The 1sσ level of BeLi⁶⁺ at R = 2 bohr

An electron in ℝ³ has H = −½Δ − 4/r_A − 3/r_B in atomic units, with A and B fixed 2 apart. In ξ = (r_A+r_B)/2 and η = (r_B−r_A)/2, 1sσ has axial angular momentum m = 0, no node in ξ and no node in η. We enclose the 1sσ eigenvalue E.

Bounds are rounded outwards (lower ones down, upper ones up). Gaps and percentages come from the printed numbers, unless stated otherwise.

At R = 0 the level is the 1s state of charge 7, at −49/2. At large R, 1sσ becomes A's n = 1 parabolic state with n₁ = 0, n₂ = 0, at −8. The multipole series −8 − 3/R estimates −9.5000, without proof.

With E = −(1/2)p², 2r_Ar_B(H−E) splits into
X = −∂(ξ²−1)∂ + p²(ξ²−1) − 14ξ on ξ > 1 and Y = −∂(1−η²)∂ + p²(1−η²) − 2η on |η| < 1.
Let α be X's lowest eigenvalue, and β Y's lowest. Both grow with p, and they cancel at the p of 1sσ. So any p and λ with α ≥ λ ≥ −β prove E ≥ −(1/2)p², and the reverse inequalities prove the reverse.

For a lower bound take p = 4.4 and λ = −5.85, and put ν = 14/2p = 35/22 and x = 8.8(ξ−1). Expand in Laguerre functions, f = e^(−x/2) Σ cₖLₖ(x). X is the diagonal 17.6(k+1/2) − ν(ν−1) − 14, plus D†D with D = x d/dx + x/2 − 13/22. D†D is a sum of squares that link neighbouring k. Dropping the squares that reach k ≥ 2 can only lower X + 5.85. It leaves a diagonal tail ≥ 34.9 and this form, exact in the proof and rounded here:
−0.2901c₀² + 17.31c₁² + (0.5909c₀ + c₁)².
Gaussian elimination, here and below on the exact form, gives the pivots 0.0591 (c₀), 12.4 (c₁). Each negative one counts an eigenvalue under λ, and with no negative pivot, α ≥ −5.85.

On series Σ (2l+1)uₗPₗ(η) of Legendre polynomials, Y − 5.85 has the form Σ [(2l+1)(l²+l−7.85)uₗ² + 2(l+1)(uₗ−uₗ₊₁)² + 19.36(l+1)(l+2)(uₗ−uₗ₊₂)²/(2l+3)]. Dropping the squares that reach l ≥ 6 leaves a tail ≥ 34.15 and this symmetric 6×6 band matrix:
l | diagonal | to l+1 | to l+2 | pivot
0 | 7.057 | −2 | −12.91 | 7.06
1 | 11.68 | −4 | −23.23 | 11.1
2 | 46.85 | −6 | −33.19 | 18.0
3 | 109.3 | −8 | −43.02 | 33.8
4 | 160.5 | −10 | – | 29.1
5 | 296.7 | – | – | 64.2
With no negative pivot, β ≥ 5.85 and E ≥ −(1/2)(4.4)² ≥ −9.68.

For an upper bound keep every square, but set the coefficients with k ≥ 2 or l ≥ 6 to zero, which can only raise α and β. At p = 4.35, λ = −5.9 and ν = 140/87, X + 5.9 gives
−0.3803c₀² + 17.02c₁² + (0.6092c₀ + c₁)² + (−0.3908c₁)²,
which is about −0.0092 at (c₀, c₁) = (1, 0), so α < −5.9. Y − 5.9 gives Σ [(2l+1)(l²+l−7.9)uₗ² + 2(l+1)(uₗ−uₗ₊₁)² + 18.9225(l+1)(l+2)(uₗ−uₗ₊₂)²/(2l+3)], which is about −3.9 at (u₀, u₁, u₂, u₃, u₄, u₅) = (38, 28, 16, 7, 3, 1). So β < 5.9 and E < −9.46.

Keeping N Laguerre and L Legendre terms, and tuning p, gives these bounds on E. The spreads are the distances between the two bounds on α, and on β, at the true p.
N | L | α spread | β spread | lower | upper | gap/(−E) | time
0 | 0 | – | – | −31.6 | none | – | 6 ms
2 | 2 | 0.0002 | 10 | −27.5 | −7.2 | 214% | 7 ms
2 | 4 | 0.0002 | 3 | −13.9 | −9.1 | 50% | 7 ms
2 | 6 | 0.0002 | 0.1 | −9.62 | −9.49 | 1.4% | 6 ms
2 | 8 | 0.0002 | 0.001 | −9.5070 | −9.5055 | 0.016% | 6 ms
3 | 10 | 9×10⁻⁷ | 5×10⁻⁶ | −9.5056397 | −9.5056340 | 6.0×10⁻⁵% | 6 ms
4 | 12 | 1×10⁻⁸ | 9×10⁻⁹ | −9.505634363 | −9.505634342 | 2.2×10⁻⁷% | 7 ms
The first row, with no squares, solves 2p + 7/p − 49/p² = 16. With long cuts but one whole group of squares omitted, the bound is −26.4 without p²(1−η²) (178% too low), −9.83 without D†D (3.4% too low) and −9.81 without 2(1−η) (3.2% too low). The estimate −9.5000 was 0.059% too high.

Uncertified, the eigenfunctions of X and Y for 1sσ have ⟨ξ⟩ = 1.123, ⟨ξ²⟩ = 1.275, ⟨η⟩ = 0.871 and ⟨η²⟩ = 0.776. So ⟨1/r_A⟩ = (1.123 + 0.871)/(1.275 − 0.776) = 4.00, ⟨1/r_B⟩ = (1.123 − 0.871)/(1.275 − 0.776) = 0.505. Their unrounded values give ⟨−½Δ⟩ = 7.98 and, by the virial theorem, dE/dR = 0.76.

Changing B's charge at R = 2, cuts that reach a gap of 0.01% before rounding give:
Z_B | p | N | L | E
0 | 4.0 | 1 | 9 | [−8.0001, −7.9999]
0.75 | 4.1 | 2 | 9 | [−8.3755, −8.3753]
1.5 | 4.2 | 2 | 9 | [−8.7516, −8.7513]
2.25 | 4.3 | 2 | 9 | [−9.1284, −9.1280]
3 | 4.4 | 2 | 9 | [−9.5059, −9.5056]
3.75 | 4.4 | 2 | 9 | [−9.8849, −9.8846]
The lowest m = 0 level is concave in Z_B, with slope −⟨1/r_B⟩, so the chords beside 3 prove 0.502 ≤ ⟨1/r_B⟩ ≤ 0.506.